A sum of squares for a Heisenberg magnet on a ring of seven sites

Site i has spin sᵢ and spin vector Sᵢ (ħ = 1). Enclose the lowest eigenvalue E₀ of
  (a) H = S₁·S₂ + S₁·S₇ + S₂·S₃ + S₃·S₄ + S₄·S₅ + S₅·S₆ + S₆·S₇, with all spins 1/2
  (b) H = S₁·S₂ + S₁·S₇ + 2S₂·S₃ + S₃·S₄ + 4S₄·S₅ + S₅·S₆ + 2S₆·S₇, with all spins 1/2

Bounds are rounded outwards (lower ones down, upper ones up). Percentages come from the rounded numbers as printed.

(a) The aim is to write the energy as a constant plus squares A†A, whose means cannot be negative. Write [i j] for 4Sᵢ·Sⱼ. For spins ½, [i j]² = 3 − 2[i j] and [i j][j k] + [j k][i j] = 2[i k]. H is unchanged by the site permutations (1 2 3 4 5 6 7) and (1 2)(3 7)(4 6). Average the ground state over the group that these generate, and write ≃ between operators that then have equal means. Let K = 4H ≃ 7[1 2], and take
  A₁ = [1 4] + 6[2 4] + 3[2 5] − [3 6] + [5 6]
    A₁² = 144 − 2[1 4] + 12[1 2] + 6[1 4][2 5] − 2[1 4][3 6] + 2[1 4][5 6] − 72[2 4] + 36[4 5] − 12[2 4][3 6] + 12[2 4][5 6] − 18[2 5] − 6[2 5][3 6] + 6[2 6] − 2[3 6] − 2[3 5] − 2[5 6] ≃ 144 − 16[1 4] + 46[1 2] − 2[1 4][2 6] + 2[1 5][2 3] − 74[1 3] − 12[1 3][2 5] + 12[1 2][3 5]
  A₂ = 13 + 4[2 3] + 3[2 4] + 4[3 4] + 2[3 7] − [4 7] + [6 7]
    A₂² = 310 + 96[2 3] + 92[2 4] + 92[3 4] + 36[3 7] − 12[4 7] + 24[6 7] + 10[2 7] − 8[2 3][4 7] + 8[2 3][6 7] + 12[2 4][3 7] + 6[2 4][6 7] + 8[3 4][6 7] + 4[3 6] − 2[4 6] ≃ 310 + 212[1 2] + 100[1 3] + 28[1 4] − 8[1 5][2 3] + 16[1 2][4 5] + 12[1 3][2 5] + 6[1 2][4 6]
  A₃ = 9 − [1 7] + 2[2 3] − [2 7] + 2[3 4] + [4 5]
    A₃² = 114 − 20[1 7] + 28[2 3] − 20[2 7] + 28[3 4] + 16[4 5] − 4[1 7][2 3] + 2[1 2] − 4[1 7][3 4] − 2[1 7][4 5] − 4[3 7] + 8[2 4] + 4[2 3][4 5] − 4[2 7][3 4] − 2[2 7][4 5] + 4[3 5] ≃ 114 + 54[1 2] − 8[1 3] − 6[1 2][4 5] − 4[1 4] − 4[1 2][3 5] − 2[1 2][4 6]
Let W = A₁² + A₂² + 3A₃², and compare it with the energy term by term:
operator | coefficient in W | in 60K
[1 2] | 46 + 212 + 3·54 = 420 | 420
[1 4] | −16 + 28 + 3·(−4) = 0 | 0
[1 4][2 6] | −2 | 0
[1 5][2 3] | 2 − 8 = −6 | 0
[1 3] | −74 + 100 + 3·(−8) = 2 | 0
[1 3][2 5] | −12 + 12 = 0 | 0
[1 2][3 5] | 12 + 3·(−4) = 0 | 0
[1 2][4 5] | 16 + 3·(−6) = −2 | 0
[1 2][4 6] | 6 + 3·(−2) = 0 | 0
1 | 144 + 310 + 3·114 = 796 | 0
So 60K ≃ W − 796 + 2[1 4][2 6] + 6[1 5][2 3] − 2[1 3] + 2[1 2][4 5]. As ⟨W⟩ ≥ 0 and each bracket is −3 or 1, 4E₀ ≥ (−796 − 6 − 18 − 2 − 6)/60 = −69/5 = −13.8.

For an upper bound, take a + b − c + d, where a = (1,2)(3,4)(5,6), b = (1,2)(4,5)(6,7), c = (1,2)(3,4)(6,7), d = (1,7)(3,4)(5,6) are products of singlets (↑↓ − ↓↑)/√2, with the free spin up. Between two of them, Sᵢ·Sⱼ is −3/4 or 3/4 times the overlap if their bonds link i to j in an odd or even number of steps, and otherwise 0. So
  ⟨a|H|a⟩ = (3/4)(−1 − 1 − 1) = −9/4
  ⟨a|b⟩ = 1/4, ⟨a|H|b⟩ = (3/16)(−1 − 1 − 1 − 1 − 1) = −15/16
  ⟨a|c⟩ = −1/2, ⟨a|H|c⟩ = (−3/8)(−1 − 1 − 1 − 1) = 3/2
  ⟨a|d⟩ = 1/2, ⟨a|H|d⟩ = (3/8)(−1 − 1 − 1 − 1) = −3/2
  ⟨b|H|b⟩ = (3/4)(−1 − 1 − 1) = −9/4
  ⟨b|c⟩ = −1/2, ⟨b|H|c⟩ = (−3/8)(−1 − 1 − 1 − 1) = 3/2
  ⟨b|d⟩ = 1/8, ⟨b|H|d⟩ = (3/32)(−1 − 1 + 1 − 1 − 1 − 1 − 1) = −15/32
  ⟨c|H|c⟩ = (3/4)(−1 − 1 − 1) = −9/4
  ⟨c|d⟩ = −1/4, ⟨c|H|d⟩ = (−3/16)(−1 − 1 − 1 − 1 − 1) = 15/16
  ⟨d|H|d⟩ = (3/4)(−1 − 1 − 1) = −9/4
and ⟨H⟩ = [−9/4 + 2·(−15/16) − 2·(3/2) + 2·(−3/2) − 9/4 − 2·(3/2) + 2·(−15/32) − 9/4 − 2·(15/16) − 9/4]/[1 + 2·(1/4) − 2·(−1/2) + 2·(1/2) + 1 − 2·(−1/2) + 2·(1/8) + 1 − 2·(−1/4) + 1] = −11/4 = −2.75.

Hence −3.45 ≤ E₀ ≤ −2.75, a gap of 25% of the trial energy's depth below the spectrum's mean (at 0). Numerically (uncertified) E₀ ≈ −2.8552, so the lower bound has 85% of the slack.

(b) H is unchanged by the site permutation (2 7)(3 6)(4 5). Average the ground state over the group that this generates, and write ≃ between operators that then have equal means. Let K = 4H ≃ 2[1 2] + 4[2 3] + 2[3 4] + 4[4 5], and take
  A₁ = 6 + [1 7] + 2[6 7]
    A₁² = 51 + 10[1 7] + 16[6 7] + 4[1 6] ≃ 51 + 10[1 2] + 16[2 3] + 4[1 3]
  A₂ = 7 + [3 4] + 2[4 5]
    A₂² = 64 + 12[3 4] + 20[4 5] + 4[3 5]
  A₃ = 3 − [1 3] + [2 3]
    A₃² = 15 − 8[1 3] + 4[2 3] − 2[1 2]
Let W = 4A₁² + 3A₂² + 2A₃²:
operator | in W | in 18K
[1 2] | 4·10 + 2·(−2) = 36 | 36
[2 3] | 4·16 + 2·4 = 72 | 72
[3 4] | 3·12 = 36 | 36
[4 5] | 3·20 = 60 | 72
[1 3] | 4·4 + 2·(−8) = 0 | 0
[3 5] | 3·4 = 12 | 0
1 | 4·51 + 3·64 + 2·15 = 426 | 0
So 18K ≃ W − 426 + 12[4 5] − 12[3 5]. Thus 4E₀ ≥ (−426 − 36 − 12)/18 = −79/3 ≥ −26.3334.

For an upper bound, take −a + 2b + c, where a = (1,2)(4,5)(6,7), b = (2,3)(4,5)(6,7), c = (1,7)(2,3)(4,5). So
  ⟨a|H|a⟩ = (3/4)(−1 − 4 − 2) = −21/4
  ⟨a|b⟩ = −1/2, ⟨a|H|b⟩ = (−3/8)(−1 − 2 − 4 − 2) = 27/8
  ⟨a|c⟩ = −1/4, ⟨a|H|c⟩ = (−3/16)(−1 − 1 − 2 − 4 − 2) = 15/8
  ⟨b|H|b⟩ = (3/4)(−2 − 4 − 2) = −6
  ⟨b|c⟩ = 1/2, ⟨b|H|c⟩ = (3/8)(−1 − 2 − 4 − 2) = −27/8
  ⟨c|H|c⟩ = (3/4)(−1 − 2 − 4) = −21/4
and ⟨H⟩ = [−21/4 − 4·(27/8) − 2·(15/8) + 4·(−6) + 4·(−27/8) − 21/4]/[1 − 4·(−1/2) − 2·(−1/4) + 4 + 4·(1/2) + 1] = −87/14 ≤ −6.2142.

Hence −6.5834 ≤ E₀ ≤ −6.2142, a gap of 5.9% of the trial energy's depth below the spectrum's mean (at 0). Numerically E₀ ≈ −6.2846, so the lower bound has 81% of the slack.